Weighted clusters for the transverse-field Ising antiferromagnet on the pendant-spin square-kagome lattice, J = (1, 1, 1, 1), h = 1.2

Spins 1/2 with Pauli matrices X, Y, Z sit on the infinite square-kagome lattice with one extra site hanging from every site. Its 2D cell has twelve sites (A1, A2, B1 to B4, C1, C2, D1 to D4), and B3(0,−1) is B3 shifted by (0,−1) cells. Each cell's 18 bonds form four symmetry classes:
class 1, J₁ = 1: A1–B1, A1–B2, A1–B3(0,−1), A1–B4(0,−1), A2–B1(−1,0), A2–B2, A2–B3(−1,0), A2–B4 (making a connected net)
class 2, J₂ = 1: B1–B2, B1–B3, B2–B4, B3–B4 (making squares)
class 3, J₃ = 1: A1–C2, A2–C1 (to the pendant sites, making dimers)
class 4, J₄ = 1: B1–D1, B2–D3, B3–D4, B4–D2 (to the pendant sites, making dimers)
H = Σ J ZᵢZⱼ − h Σ Xᵢ counts each bond once, with h = 1.2. Bound the ground-state energy per site, e.

Bounds are rounded outwards (lower ones down, upper ones up). Unless stated otherwise, gaps and percentages come from the printed numbers.

Let z₁, z₂, z₃, z₄ be the means of ⟨ZZ⟩ over each class and x(A), x(B), x(C), x(D) those of ⟨X⟩ over each letter's sites. Then e = (2/3)z₁ + (1/3)z₂ + (1/6)z₃ + (1/3)z₄ − 0.2 x(A) − 0.4 x(B) − 0.2 x(C) − 0.4 x(D). A site's X term anticommutes with its half of its bonds, of norm 2.5 at an A site, 2.5 at a B site, 0.5 at a C site and 0.5 at a D site. Their squares add, so e ≥ −(1/6)√(1.2² + 2.5²) − (1/3)√(1.2² + 2.5²) − (1/6)√(1.2² + 0.5²) − (1/3)√(1.2² + 0.5²) ≥ −2.0366.

Any state bounds e from above. These repeat a unit along the given cell vectors, perhaps with commuting or disjoint gates on top, so that interval arithmetic can evaluate them on the infinite lattice.
optimized unit | repeated by | e ≤
twelve unentangled spins | (1,0) (0,1) | −1.3477
twelve spins with 18 commuting gates exp(−iθSᶻSᶻ), one a bond, in local axes | (1,0) (0,1) | −1.4149
one 12-site cluster | (1,0) (0,1) | −1.4270
one 11-site, one 10-site and three 1-site clusters joined by four 4-site gates | (1,1) (1,−1) | −1.4480

For Anderson's cluster bound, spread one cell's total couplings, 8 for z₁, 4 for z₂, 2 for z₃, 4 for z₄, −2.4 for x(A), −4.8 for x(B), −2.4 for x(C) and −4.8 for x(D), over the matching terms in a cluster, to make an operator W. Averaged over its symmetry copies, ⟨W⟩ = 12e in the ground state, so e ≥ λ/12 for its lowest eigenvalue λ. The weights can be tuned, and other terms added with weights that cancel over equivalent places, since neither changes that average. These are five of 29 clusters tried with tuned weights, each the best trade-off of bound and simplicity in its size range, except IV, picked as a weaker contrast:
I, a class-1 bond with five of its seven neighbours: A1, B1, B2, B3, A2(1,0), C2, D1
II, a class-1 bond with its seven neighbours: A1, B1, B2, B3, A2(1,0), B3(0,−1), B4(0,−1), C2, D1
III, a class-1 bond with its seven neighbours and two further sites: A1, B1, B2, B3, A2(1,0), B3(0,−1), B4(0,−1), C2, D1, B4, D3
IV, a class-2 bond with its seven neighbours and two further sites: B1, B2, A1, B3, B4, A1(0,1), A2, A2(1,0), D1, D3, C2(0,1)
V, a class-2 square with its eight neighbours and one further site: B1, B2, B4, B3, A1, A1(0,1), A2, A2(1,0), D1, D3, D2, D4, C2(0,1)

The table has certified lower bounds on e, with the number of free weights in brackets. The gap is from a row's best bound to the best trial state's energy, relative to that energy's magnitude, 1.4480.
cluster | sites | bonds by class | equal weights | tuned weights | added pair terms | added three-site terms | gap | seconds
I | 7 | 4+2+1+1 | −1.5345 | −1.4898 (7) | −1.4823 (27) | −1.4818 (102) | 2.3% | 2
II | 9 | 6+3+1+1 | −1.5377 | −1.4797 (12) | −1.4727 (50) | not run | 1.7% | 2
III | 11 | 6+5+1+2 | −1.5697 | −1.4760 (17) | −1.4692 (100) | not run | 1.5% | 33
IV | 11 | 8+4+1+2 | −1.5082 | −1.4884 (8) | −1.4812 (42) | not run | 2.3% | 2
V | 13 | 8+4+1+4 | −1.4922 | −1.4802 (10) | −1.4777 (73) | not run | 2.1% | 31
On III, tuned weights close 77% of the gap from −1.5697 and added pair terms 5.6%. The 11 sites of III beat the 13 of V by 0.0085.

Number the sites of I from 1 to 7. Each row's terms share its weight evenly.
for | terms | equal weight | mean in a ground state of that W | tuned weight
z₁ | 1–2 | 2 | −0.388 | 3.21
z₁ | 1–3 | 2 | −0.238 | 2.34
z₁ | 2–5 | 2 | −0.356 | 1.64
z₁ | 4–5 | 2 | −0.228 | 0.81
z₂ | 2–3 | 2 | −0.232 | 2.32
z₂ | 2–4 | 2 | −0.263 | 1.68
z₃ | 1–6 | 2 | −0.514 | 2
z₄ | 2–7 | 4 | −0.563 | 4
x(A) | 1 | −1.2 | 0.727 | −2.4
x(A) | 5 | −1.2 | 0.849 | 0
x(B) | 2 | −1.6 | 0.618 | −4.55
x(B) | 3 | −1.6 | 0.886 | −0.25
x(B) | 4 | −1.6 | 0.884 | 0
x(C) | 6 | −2.4 | 0.856 | −2.4
x(D) | 7 | −4.8 | 0.824 | −4.8
Equal weights let x(B) be 0.618 on site 2 but 0.886 on the equivalent site 3. Tuning gives these two terms the weights −4.6 and −0.25, and both means become 0.747 in a mixture of the tuned W's lowest states. With these rounded weights, interval Cholesky factorization proves W ≥ −17.8841, so e ≥ −1.4904. The table's −1.4898 comes from a separate certificate, with the weights tuned to seven decimals.

That optimum still tells apart operators that the lattice makes equivalent. Added terms equalize the sets (a), (b) and (c) in turn, each the best of up to four tried, using five of the 20 further free weights.
set | added terms | mean just before its turn | weight
(a) | Y₁Y₂ | 0.229 | −0.57
(a) | Y₁Y₃ | 0.357 | 0.71
(a) | Y₂Y₅ | 0.214 | −0.17
(a) | Y₄Y₅ | 0.475 | 0.03
(b) | Y₂Y₆ | −0.020 | 0.33
(b) | Y₃Y₆ | −0.122 | −0.33
(c) | Z₁Z₄ | −0.043 | −0.13
(c) | Z₃Z₅ | 0.070 | 0.13
The 15 earlier weights are now 2.85, 2.79, 1.63, 0.73, 2.55, 1.45, 2, 4, −2.43, 0.03, −4.14, −0.58, −0.08, −2.4, −4.8. With this rounding, W ≥ −17.8032, so e ≥ −1.4836, a gain of 0.0068. With unrounded weights, the three steps bring 73.4%, 19.5% and 7.1% of the gain. The table's −1.4823 comes from a separate certificate, with all 27 free weights tuned to seven decimals.

The best lower bound is the table's entry for III with added pair terms, whose certificate isn't printed. So −1.4692 ≤ e ≤ −1.4480, which is 0.1003 to 0.1215 below the unentangled state's −1.3477. Diagonalizing 12 sites with periods (1,0) (0,1) gives an uncertified −1.4536.
uncertified mean | optimum of cluster III | best trial state | difference × coefficient in e
z₁ | −0.2664 | −0.1742 | 0.0615
z₂ | −0.2651 | −0.3760 | −0.0370
z₃ | −0.4477 | −0.4096 | 0.0064
z₄ | −0.4485 | −0.4274 | 0.0070
x(A) | 0.7409 | 0.8128 | −0.0144
x(B) | 0.7483 | 0.7333 | 0.0060
x(C) | 0.8866 | 0.9096 | −0.0046
x(D) | 0.8857 | 0.8949 | −0.0037
The last column adds up to 0.0212, which is cluster III's gap.

Retuning cluster III, without added terms, at other values of h gives these bounds, beside some of its uncertified means:
h | e ≥ | x(A) | x(B) | x(C) | x(D)
0.45 | −0.9572 | 0.43 | 0.45 | 0.55 | 0.56
0.7 | −1.1027 | 0.56 | 0.59 | 0.72 | 0.73
0.95 | −1.2793 | 0.66 | 0.69 | 0.82 | 0.83
1.45 | −1.6863 | 0.79 | 0.81 | 0.92 | 0.92
1.7 | −1.9058 | 0.83 | 0.85 | 0.94 | 0.94
2.2 | −2.3627 | 0.89 | 0.90 | 0.97 | 0.97
Used as a trial state at another h, the original ground state has energy e + (−(1/6)x(A) − (1/3)x(B) − (1/6)x(C) − (1/3)x(D))(h − 1.2), which can't be below that row's bound. Since e ≤ −1.4480, h = 2.2 gives (1/6)x(A) + (1/3)x(B) + (1/6)x(C) + (1/3)x(D) ≤ (−2.3627 + 1.4480)/(−1) ≤ 0.915 and h = 0.7 gives (1/6)x(A) + (1/3)x(B) + (1/6)x(C) + (1/3)x(D) ≥ (−1.1027 + 1.4480)/0.5 ≥ 0.690.